Effective mass along ∇x from the ground state's density, in a square lattice with plane group p4mm

In the infinite continuum, H = −∇² + (∇²√ρ)/√ρ has ground state √ρ, where

ρ = 1 − 0.35 C₁ + 0.15 C₂ − 0.15 C₃
C₁ = cos x cos y
C₂ = cos 2x cos y + cos x cos 2y
C₃ = cos 2x cos 2y

For small k along ∇x the lowest band is φ|k|². Bound φ = m/m*, which is also a mean-field condensate's superfluid fraction at this density.

Bounds are rounded outwards (lower ones down, upper ones up). Percentages come from the printed numbers.

For periodic u, the state √ρ exp(iκ(x + u)) has energy κ²J, where J = ⟨ρ|∇(x + u)|²⟩ is a mean over the cell. The best u is exact to order κ², so φ = min J. Subdivision and a term-by-term estimate prove 0.2 ≤ ρ ≤ 1.41, so φ ≥ 0.2. By Cauchy–Schwarz, any conserved current also gives a lower bound. A uniform one gives φ ≥ 1/⟨1/ρ⟩ ≥ 0.92, and straight streamlines (Leggett) the mean of each line's harmonic mean, φ ≥ 0.93. At fixed x, ρ averages to 1, so no u(x) improves on φ ≤ 1.

Any u has a residual r = ∇·ρ∇(x + u), and correcting it would lower J by exactly ⟨r (−∇·ρ∇)⁻¹ r⟩. Replacing ρ there by its extremes puts the minimum between J − R/0.2 and J − R/1.41, where R = ⟨r (−∇²)⁻¹ r⟩. These 20 waves are needed, with −∇²f = tf:

wave | t | mean square
f₁ = sin x cos y | 2 | 1/4
f₂ = sin 2x cos y | 5 | 1/4
f₃ = sin x cos 2y | 5 | 1/4
f₄ = sin 2x cos 2y | 8 | 1/4
f₅ = sin x | 1 | 1/2
f₆ = sin 2x | 4 | 1/2
f₇ = sin 3x | 9 | 1/2
f₈ = sin 3x cos y | 10 | 1/4
f₉ = sin x cos 3y | 10 | 1/4
f₁₀ = sin 3x cos 2y | 13 | 1/4
f₁₁ = sin 2x cos 3y | 13 | 1/4
f₁₂ = sin 4x | 16 | 1/2
f₁₃ = sin 4x cos y | 17 | 1/4
f₁₄ = sin x cos 4y | 17 | 1/4
f₁₅ = sin 3x cos 3y | 18 | 1/4
f₁₆ = sin 4x cos 2y | 20 | 1/4
f₁₇ = sin 2x cos 4y | 20 | 1/4
f₁₈ = sin 4x cos 3y | 25 | 1/4
f₁₉ = sin 3x cos 4y | 25 | 1/4
f₂₀ = sin 4x cos 4y | 32 | 1/4

∇x·∇C₁ = −f₁, ∇x·∇C₂ = −2 f₂ − f₃ and ∇x·∇C₃ = −2 f₄. So u = 0 has r = 0.35 f₁ − 0.3 f₂ − 0.15 f₃ + 0.3 f₄ and R = 0.35²×(1/4)/2 + 0.3²×(1/4)/5 + 0.15²×(1/4)/5 + 0.3²×(1/4)/8 ≈ 0.02375, giving 0.881 ≤ φ ≤ 0.984, which gains nothing from below. Next vary u in f₁, f₂, f₃ and f₄.

−∇·(C₁∇f₁) = f₄ + (1/2) f₆
−∇·(C₂∇f₁) = (1/4) f₂ − (1/4) f₃ + (1/4) f₅ + (3/4) f₇ + (5/4) f₁₀ + (5/4) f₁₁
−∇·(C₃∇f₁) = (1/2) f₁ + (1/2) f₈ − (1/2) f₉ + (3/2) f₁₅
−∇·(C₁∇f₂) = f₃ + (1/2) f₅ + (3/2) f₇ + 2 f₁₀
−∇·(C₂∇f₂) = (1/4) f₁ + (5/4) f₈ + (5/4) f₉ + 2 f₁₂ + (9/4) f₁₅ + (5/2) f₁₆
−∇·(C₃∇f₂) = (7/4) f₁₃ + (11/4) f₁₈
−∇·(C₁∇f₃) = f₂ + 2 f₁₁
−∇·(C₂∇f₃) = −(1/4) f₁ + (1/2) f₆ + (5/4) f₈ − (5/4) f₉ + (9/4) f₁₅ + (5/2) f₁₇
−∇·(C₃∇f₃) = (1/4) f₅ + (3/4) f₇ − (7/4) f₁₄ + (11/4) f₁₉
−∇·(C₁∇f₄) = f₁ + 2 f₈ + 2 f₉ + 3 f₁₅
−∇·(C₂∇f₄) = (1/2) f₅ + (3/2) f₇ + (5/2) f₁₃ + (5/2) f₁₄ + (7/2) f₁₈ + (7/2) f₁₉
−∇·(C₃∇f₄) = 2 f₁₂ + 4 f₂₀

With coefficients c₁, c₂, c₃ and c₄, J = 1 − 0.175 c₁ + 0.15 c₂ + 0.075 c₃ − 0.15 c₄ + 0.48125 c₁² + 0.01875 c₁c₂ − 0.01875 c₁c₃ − 0.175 c₁c₄ + 1.25 c₂² − 0.175 c₂c₃ + 1.25 c₃² + 2 c₄². Near its minimum, u = 0.19 f₁ − 0.06 f₂ − 0.03 f₃ + 0.05 f₄ has J ≈ 0.97391 and
r = 0.002875 f₁ − 0.017625 f₂ − 0.013875 f₃ − 0.0335 f₄ − 0.0225 f₅ + 0.0355 f₆ − 0.0675 f₇ + 0.066125 f₈ + 0.026375 f₉ − 0.077625 f₁₀ − 0.056625 f₁₁ + 0.033 f₁₂ − 0.0345 f₁₃ − 0.010875 f₁₄ + 0.125625 f₁₅ + 0.0225 f₁₆ + 0.01125 f₁₇ − 0.051 f₁₈ − 0.038625 f₁₉ + 0.03 f₂₀.
Then R ≈ 0.00136 (its largest parts being 19% from f₇, 19% from f₅ and 16% from f₁₅), so 0.9671 ≤ φ ≤ 0.9730. The best u has the symmetry of ∇x·∇ρ, and all such waves up to a cutoff give:

symmetrized waves in u | J ≤ | φ ≥ | φ ≤ | width/(1 − φ) | time
6 with t ≤ 8 | 0.9735 | 0.9683 | 0.9727 | 16% | 5 ms
14 with t ≤ 17 | 0.9726 | 0.9704 | 0.9723 | 6.8% | 0.7 ms
32 with t ≤ 40 | 0.97194 | 0.97179 | 0.97192 | 0.46% | 0.7 ms
71 with t ≤ 89 | 0.9718876 | 0.9718819 | 0.9718868 | 0.017% | 1 ms
158 with t ≤ 200 | 0.97188558 | 0.97188550 | 0.97188557 | 0.00025% | 6 ms

So 1.02892771 ≤ m*/m ≤ 1.02892780. Second order in ρ − 1 gives 1 − 0.02375, which is provably too high, by about 16% of 1 − φ.

Changing the modulation gives:

ρ | second order | certified φ
1 − 0.175 C₁ + 0.075 C₂ − 0.075 C₃ | 0.9941 | [0.9936, 0.9937]
1 + 0.175 C₁ − 0.075 C₂ + 0.075 C₃ | 0.9941 | [0.9942, 0.9943]
1 + 0.15 C₂ − 0.15 C₃ | 0.9916 | [0.9914, 0.9915]
1 − 0.35 C₁ − 0.15 C₃ | 0.9819 | [0.9795, 0.9796]
1 − 0.35 C₁ + 0.15 C₂ | 0.9791 | [0.9776, 0.9777]